Lattice gas on the edge-centred cubic lattice, with V₁, V₂, ε_A and ε_B

The infinite edge-centred cubic lattice consists of the integer points (x, y, z) with no odd coordinate (type A) or one (type B), with metric R² = x² + y² + z². Each site has an occupation n = 0 or 1, and H = Σ V nᵢnⱼ, counting each pair once, with couplings labelled by symmetry class. A particle also costs ε_A on type A and ε_B on type B.

class | R² | example | pairs per site
1 | 1 | (0,0,0) to (1,0,0), A–B | 3/2
2 | 2 | (1,0,0) to (0,1,0), B–B | 3

Bound the least energy per site E₀ at each density θ from 0 to 1, for (V₁, V₂, ε_A, ε_B) = (5, 1, 3, 0), (3, 1, 0, 2) and (20, 12, 1, 0).

With spatial averages θ = ⟨n⟩ and P = ⟨nᵢnⱼ⟩, the energy per site is E = (3/2)V₁P₁ + 3V₂P₂ + (1/4)ε_A θ_A + (3/4)ε_B θ_B. An inequality that holds in every state of a small cluster can be averaged over all the cluster's symmetry images. That makes it a linear constraint on these moments in any configuration, periodic or not. Below, a, b, c, … are the values on a cluster's sites, in order, and brackets give the classes of their pairs. Coexisting domains of two structures attain the chord between their points (θ, E). Kanamori's method proves a chord to be E₀ by writing E minus the chord as a sum of nonnegative terms. Overall θ = (θ_A + 3θ_B)/4.

For (5, 1, 3, 0), E = (3/4)θ_A + (15/2)P₁ + 3P₂. A search of periodic cells suggests these structures, with moments (θ_A, θ_B, P₁, P₂):
I: the empty lattice; (0, 0, 0, 0); θ = 0, E = 0
II: particles only where x ≡ 1 mod 2 (4-site cell, space group P4/mmm); (0, 1/3, 0, 0); θ = 1/4, E = 0
III: particles only where x + z ≡ 1 mod 2 (4-site cell, space group P4/mmm); (0, 2/3, 0, 1/3); θ = 1/2, E = 1
IV: vacancies on type A and particles on type B; (0, 1, 0, 1); θ = 3/4, E = 3
V: the full lattice; (1, 1, 1, 1); θ = 1, E = 45/4

Chord I–II is exact, as E = (3/4)θ_A + (15/2)P₁ + 3P₂ ≥ 0.
On the tetrahedron a (0,0,0), b (1,0,0), c (0,1,0), d (0,0,1) [types ABBB; ab, ac, ad in class 1; bc, bd, cd in 2], the integer N = a+b+c+d has ⟨N⟩ = θ_A + 3θ_B and ⟨N²⟩ = θ_A + 3θ_B + 6P₁ + 6P₂, so (N−1)(N−2) ≥ 0 gives L₁ = 1 − θ_A − 3θ_B + 3P₁ + 3P₂ ≥ 0.
Chord II–III is exact, as E − (4θ − 1) = L₁ + (3/4)θ_A + (9/2)P₁ ≥ 0.
On the right triangle a (0,0,0), b (1,0,0), c (0,1,0) [types ABB; ab, ac in 1; bc in 2], (a+b+c−1)(a+b+c−2) ≥ 0 gives L₂ = 1 − θ_A − 2θ_B + 2P₁ + P₂ ≥ 0.
Chord III–IV is exact, as E − (8θ − 3) = 3L₂ + (7/4)θ_A + (3/2)P₁ ≥ 0.
On (0,0,0), (1,0,0) [types AB; in class 1], L₃ = ⟨(1−a)(1−b)⟩ = 1 − θ_A − θ_B + P₁ ≥ 0.
On (1,0,0), (0,1,0) [types BB; in class 2], L₄ = ⟨(1−a)(1−b)⟩ = 1 − 2θ_B + P₂ ≥ 0.
Chord IV–V is exact, as E − (33θ − 87/4) = (15/2)L₃ + 3L₄ + (45/4)(1 − θ_B) ≥ 0.

So at chemical potential μ the ground state has θ = 1/4 for 0 < μ < 4, θ = 1/2 for 4 < μ < 8 and θ = 3/4 for 8 < μ < 33. A linear program at fixed θ also bounds E₀, starting from the range that the one-site moments leave each term alone (Fréchet's inequalities). The table gives its bound at the θ of II, III and IV as larger clusters are admitted, and the worst gap there, relative to the 111/32 by which IV beats a random arrangement with the same θ, which has E = 207/32.

θ | 1/4 | 1/2 | 3/4 | gap
each term alone (Fréchet) | 0 | 3/8 | 3 | 18%
plus L on ≤ 3 sites | 0 | 1 | 3 | 0
plus L on ≤ 4 sites | 0 | 1 | 3 | 0

For (3, 1, 0, 2), E = (3/2)θ_B + (9/2)P₁ + 3P₂. The candidates are:
I: θ = 0, E = 0
VI: particles on type A and vacancies on type B; (1, 0, 0, 0); θ = 1/4, E = 0
III: θ = 1/2, E = 2
IV: θ = 3/4, E = 9/2
V: θ = 1, E = 9

Chord I–VI is exact, as E = (3/2)θ_B + (9/2)P₁ + 3P₂ ≥ 0.
Chord VI–III is exact, as E − (8θ − 2) = (1/2)L₁ + (3/2)L₂ ≥ 0.
On the sites of L₁, N = a+b+c+d has ⟨N⟩ = θ_A + 3θ_B and ⟨N²⟩ = θ_A + 3θ_B + 6P₁ + 6P₂, so (N−2)(N−3) ≥ 0 gives L₅ = 3 − 2θ_A − 6θ_B + 3P₁ + 3P₂ ≥ 0.
Chord III–IV is exact, as E − (10θ − 3) = (3/2)L₂ + (1/2)L₅ ≥ 0.
Chord IV–V is exact, as E − (18θ − 9) = (9/2)L₃ + 3L₄ + (3/2)(1 − θ_B) ≥ 0.
So θ = 1/4 for 0 < μ < 8, θ = 1/2 for 8 < μ < 10 and θ = 3/4 for 10 < μ < 18.

For (20, 12, 1, 0), E = (1/4)θ_A + 30P₁ + 36P₂. The candidates are:
I: θ = 0, E = 0
II: θ = 1/4, E = 0
VII: particles only where x + y ≡ 0 mod 2 (4-site cell, space group P4/mmm); (1, 1/3, 1/3, 0); θ = 1/2, E = 41/4
VIII: vacancies only where x ≡ 1 mod 2 (4-site cell, space group P4/mmm); (1, 2/3, 2/3, 1/3); θ = 3/4, E = 129/4
V: θ = 1, E = 265/4

Chord I–II is exact, as E = (1/4)θ_A + 30P₁ + 36P₂ ≥ 0.
On (1,0,0), (0,1,0), (0,0,1) [types BBB; all pairs in class 2], (a+b+c−1)(a+b+c−2) ≥ 0 gives L₆ = 1 − 3θ_B + 3P₂ ≥ 0.
Chord II–VII is exact, as E − (41θ − 41/4) = 10L₁ + (1/4)L₆ + (21/4)P₂ ≥ 0.
Chord VII–VIII is exact, as E − (88θ − 135/4) = 10L₅ + 2L₆ + (7/4)(1 − θ_A) ≥ 0.
Chord VIII–V is exact, as E − (136θ − 279/4) = 30L₃ + 36L₄ + (15/4)(1 − θ_A) ≥ 0.
So θ = 1/4 for 0 < μ < 41, θ = 1/2 for 41 < μ < 88 and θ = 3/4 for 88 < μ < 136. At θ = 1/2 the linear program's bound, with Fréchet's inequalities always kept, drops from 41/4 to 81/8 without L₆. No other single L matters there.

The searches whose results were kept took 0.6 s.